Ground-state phase diagram of the 3-state Potts model on the triangles-in-kagome lattice

The infinite triangles-in-kagome lattice has sites (2,0), (0,2), (2,2) of type A and (−1,−1), (2,−1), (1,1), (2,1), (−1,2), (1,2) of type B, repeated with periods (4,0) and (0,4), with metric R² = x² + xy + y². Each site has one of 3 colours s, and H = Σ J δ(sᵢ, sⱼ), counting each pair once, with couplings labelled by symmetry class.

class | R² | example | pairs per site
1 | 1 | (2,0) to (1,1), A–B | 4/3
1′ | 1 | (1,1) to (2,1), B–B | 2/3
2 | 3 | (2,0) to (1,2), A–B | 2/3

Bound the ground-state energy per site, E₀, for all real J₁, J₁′ and J₂.

With spatial averages P = ⟨δ(sᵢ, sⱼ)⟩, the energy per site is E = (4/3)J₁P₁ + (2/3)J₁′P₁′ + (2/3)J₂P₂. An inequality that holds in every state of a small cluster can be averaged over all the cluster's symmetry images. That makes it a linear constraint on these moments in any configuration, periodic or not. Below, a, b, c, … are the values on a cluster's sites, in order, and brackets give the classes of their pairs.

On the equilateral triangle a (2,0), b (1,1), c (2,1) [ab, ac in class 1; bc in 1′], weights −1, 1, 1 give ⟨Σ N²⟩ = 3 − 4P₁ + 2P₁′ ≥ 1, or L₁ = 1 − 2P₁ + P₁′ ≥ 0. Here N is the total weight of the sites of one colour, and 3 integers with a given sum have the least Σ N² when as equal as possible.
On the triangle a (2,0), b (1,1), c (1,2) [ab in 1; bc in 1′; ac in 2], weights 1, −1, 1 give ⟨Σ N²⟩ = 3 − 2P₁ − 2P₁′ + 2P₂ ≥ 1, or L₂ = 1 − P₁ − P₁′ + P₂ ≥ 0.
On the sites of L₂, weights −1, 1, 1 give ⟨Σ N²⟩ = 3 − 2P₁ + 2P₁′ − 2P₂ ≥ 1, or L₃ = 1 − P₁ + P₁′ − P₂ ≥ 0.
On the sites of L₂, weights 1, 1, −1 give ⟨Σ N²⟩ = 3 + 2P₁ − 2P₁′ − 2P₂ ≥ 1, or L₄ = 1 + P₁ − P₁′ − P₂ ≥ 0.
On the rhombus a (2,0), b (1,1), c (2,1), d (1,2) [ab, ac in 1; bc, bd, cd in 1′; ad in 2], unit weights give ⟨Σ N²⟩ = 4 + 4P₁ + 6P₁′ + 2P₂ ≥ 4+1+1, or L₅ = −1 + 2P₁ + 3P₁′ + P₂ ≥ 0.
On the sites of L₅, weights −1, 1, 1, 1 give ⟨Σ N²⟩ = 4 − 4P₁ + 6P₁′ − 2P₂ ≥ 1+1, or L₆ = 1 − 2P₁ + 3P₁′ − P₂ ≥ 0.

These, with the obvious P₁ ≥ 0 and P₂ ≥ 0, enclose a polytope with 7 vertices. As E is linear, its least value at a vertex bounds E₀ from below.

vertex | k with Lₖ = 0 | P₁ | P₁′ | P₂ | E
I | 1, 2, 3, 4 | 1 | 1 | 1 | (4J₁ + 2J₁′ + 2J₂)/3
II | 1, 3, 6 | 2/3 | 1/3 | 2/3 | (8J₁ + 2J₁′ + 4J₂)/9
III | 1, 2 | 2/3 | 1/3 | 0 | (8J₁ + 2J₁′)/9
IV | 1, 5, 6 | 1/2 | 0 | 0 | 2J₁/3
V | 2, 4 | 0 | 1 | 0 | 2J₁′/3
VI | 5 | 0 | 1/3 | 0 | 2J₁′/9
VII | 3, 4, 5, 6 | 0 | 0 | 1 | 2J₂/3

Periodic structures realize these:
I: colour 1 everywhere.
II: colour 1 at (2,3); colour 2 at (1,1); otherwise colour 3, with periods (4,0), (0,4) (9-site cell).
III: colour 1 where x ≡ 2 mod 4; otherwise colour 2 (9-site cell).
IV: colour 1 at (2,1), (2,2), (3,2); colour 2 at (0,2), (1,2), (3,3); otherwise colour 3, with periods (4,0), (0,4) (9-site cell).
V: colour 1 at (2,2); colour 2 at (2,0), (0,2); otherwise colour 3, with periods (4,0), (0,4) (9-site cell).
VI: colour 1 at (2,0), (0,2), (2,2); colour 2 at (1,1), (3,2), (3,3); otherwise colour 3, with periods (4,0), (0,4) (9-site cell).
VII: colour 1 at (2,0), (1,2), (3,2); colour 2 at (1,1), (2,2), (3,3); otherwise colour 3, with periods (4,0), (0,4) (9-site cell).

As all 7 are realized, the bound is always exact. A realized vertex is a ground state wherever no adjacent vertex (in brackets) is lower:
I: 2J₁ + 2J₁′ + J₂ ≤ 0 (II), 2J₁ + 2J₁′ + 3J₂ ≤ 0 (III), 2J₁ + J₂ ≤ 0 (V), 2J₁ + J₁′ ≤ 0 (VII).
II: 2J₁ + 2J₁′ + J₂ ≥ 0 (I), J₁ + J₁′ + 2J₂ ≤ 0 (IV), J₂ ≥ 4J₁ + J₁′ (VII).
III: 2J₁ + 2J₁′ + 3J₂ ≥ 0 (I), J₁ + J₁′ ≤ 0 (IV), J₁′ ≥ 2J₁ (V).
IV: J₁ + J₁′ + 2J₂ ≥ 0 (II), J₁ + J₁′ ≥ 0 (III), J₁′ ≥ 3J₁ (VI), J₂ ≥ J₁ (VII).
V: 2J₁ + J₂ ≥ 0 (I), 2J₁ ≥ J₁′ (III), J₁′ ≤ 0 (VI), J₂ ≥ J₁′ (VII).
VI: 3J₁ ≥ J₁′ (IV), J₁′ ≥ 0 (V), 3J₂ ≥ J₁′ (VII).
VII: 2J₁ + J₁′ ≥ 0 (I), 4J₁ + J₁′ ≥ J₂ (II), J₁ ≥ J₂ (IV), J₁′ ≥ J₂ (V), J₁′ ≥ 3J₂ (VI).

The last table starts from the box in which each moment has its own range, and admits the Lₖ by cluster size. It counts the region's vertices and those that a structure realizes. The searches whose results were kept took 0.09 s.

inequalities | vertices | realized | relative volume
none | 8 | 3 | 2.57
up to 3 sites | 7 | 5 | 1.11
up to 4 sites | 7 | 7 | 1.00